Orientation of iodostannane in 15 kV/cm

Treat iodostannane (SMILES [SnH3][I]) as a rigid symmetric top with B = 1.065 GHz. A static field of 15 kV/cm acts on its dipole of 2.07 D (B3LYP/def2-SVPD). The coupling is 0.5034 GHz per D·kV/cm. In units of B, rounded, with constants dropped and nuclear spin ignored,

H = J² − 14.7 cos θ,

where θ is the angle between axis and field. The angular momentum J has projection M = 2 on the field and K = −1 on the axis. Bound the lowest energy E in this sector, and its ⟨cos θ⟩. All claims are about this model, not about experiment.

Bounds, including derived ones and the tabulated min U and max U, are rounded outwards (lower ones down, upper ones up). Slacks come from the printed numbers.

Put c = cos θ and write the state's θ dependence as (1 − c)^(3/2)(1 + c)^(1/2)f(c). Then H takes f to −(1 − c²)f″ + (2 + 6c)f′ + (6 − 14.7c)f. Dropping the derivatives gives E ≥ −8.70, from c = 1. The field-free state f = 1 has ⟨c⟩ = −1/3 and ⟨c²⟩ = 5/21, so E ≤ 10.900.

For f = exp(∫W dc) the local energy is

U = 6 − 14.7c + (2 + 6c)W − (1 − c²)(W′ + W²),

and Barta's inequalities put E between its least and greatest values on [−1, 1]. The least is concave in W, so finding a good polynomial W is a convex problem.

W = 2 gives U = 6 − 2.7c + 4c², with minimum 5.544 at c = 0.34.

W = 2.206 − 0.382c gives U ≈ 5.9276 − 0.5426c + 2.0465c² − 1.6854c³ + 0.1459c⁴, with minima 5.886 at c = 0.17 and 5.892 at c = 1.

W = 2.2689 − 0.601c + 0.195c² gives U ≈ 5.99089 + 0.04862c + 0.08484c² − 0.93283c³ + 1.20805c⁴ − 0.23439c⁵ + 0.03803c⁶, with minima 5.9879 at c = −0.1 and 5.9879 at c = 0.55.

In the table, Ritz's upper bound uses a polynomial f of one degree more than W. Degree 25 gives E ≤ 6.00627261, which is 4.89 below the field-free state's energy. Slack is the distance from min U up to that bound, relative to 4.89. The moments are those of the dual optimum, an uncertified distribution on the lowest points of U.

degree of W | min U | slack | max U | Ritz | ⟨c⟩ | ⟨c²⟩ | time
0 | 5.54 | 9.5% | 12.7 | 7.2 | 0.291 | 0.085 | 30 ms
1 | 5.88 | 2.6% | 10.4 | 6.16 | 0.273 | 0.151 | 50 ms
2 | 5.987 | 0.39% | 8.5 | 6.0149 | 0.268 | 0.167 | 60 ms
3 | 5.9995 | 0.14% | 7.7 | 6.00652 | 0.268 | 0.169 | 80 ms
5 | 6.00563 | 0.013% | 6.60 | 6.00627264 | 0.267 | 0.170 | 100 ms
7 | 6.006196 | 0.0016% | 6.19 | 6.00627261 | 0.267 | 0.170 | 200 ms
10 | 6.0062695 | 6.4×10⁻⁵% | 6.029 | 6.00627261 | 0.267 | 0.170 | 400 ms

The state of degree 25 has ⟨c⟩ = 0.267 and ⟨c²⟩ = 0.170. Altogether 6.0062695 ≤ E ≤ 6.00627261, or about 6.397 GHz for iodostannane. Barta's lower bound is closer than Ritz's upper one at degree 0 and 1. The constant W = 14.7/6 would make U flat, and the bound exact, if the cos²θ coupling were W² ≈ 6.00 in place of 0.

E is concave in the coupling x = 14.7 of cos θ, with slope −⟨cos θ⟩. Lower bounds on either side (each from its own W), with the Ritz bound at x (rounded up), therefore enclose the slope. W of degree 0 gives E ≥ 6.9 at x = 4.7 and E ≥ 1.7 at 24.7, so (6.9 − 6.1)/10 ≤ ⟨cos θ⟩ ≤ (6.1 − 1.7)/10, or 0.08 ≤ ⟨cos θ⟩ ≤ 0.44. W of degree 1 gives E ≥ 6.58 at x = 11.7 and E ≥ 4.97 at 17.7, so (6.58 − 6.01)/3 ≤ ⟨cos θ⟩ ≤ (6.01 − 4.97)/3, or 0.19 ≤ ⟨cos θ⟩ ≤ 0.35. W of degree 10 gives E ≥ 6.0089421 at x = 14.69 and E ≥ 6.0035946 at 14.71, so (6.0089421 − 6.0062727)/0.01 ≤ ⟨cos θ⟩ ≤ (6.0062727 − 6.0035946)/0.01, or 0.26694 ≤ ⟨cos θ⟩ ≤ 0.26781. The mean dipole of iodostannane along the field is between 0.5525 and 0.5544 D.

Gaps and ratios use the printed bounds unless stated. Intermediate decimals and uncertified values are each rounded from full precision. The final lower bound is the table's at degree 10.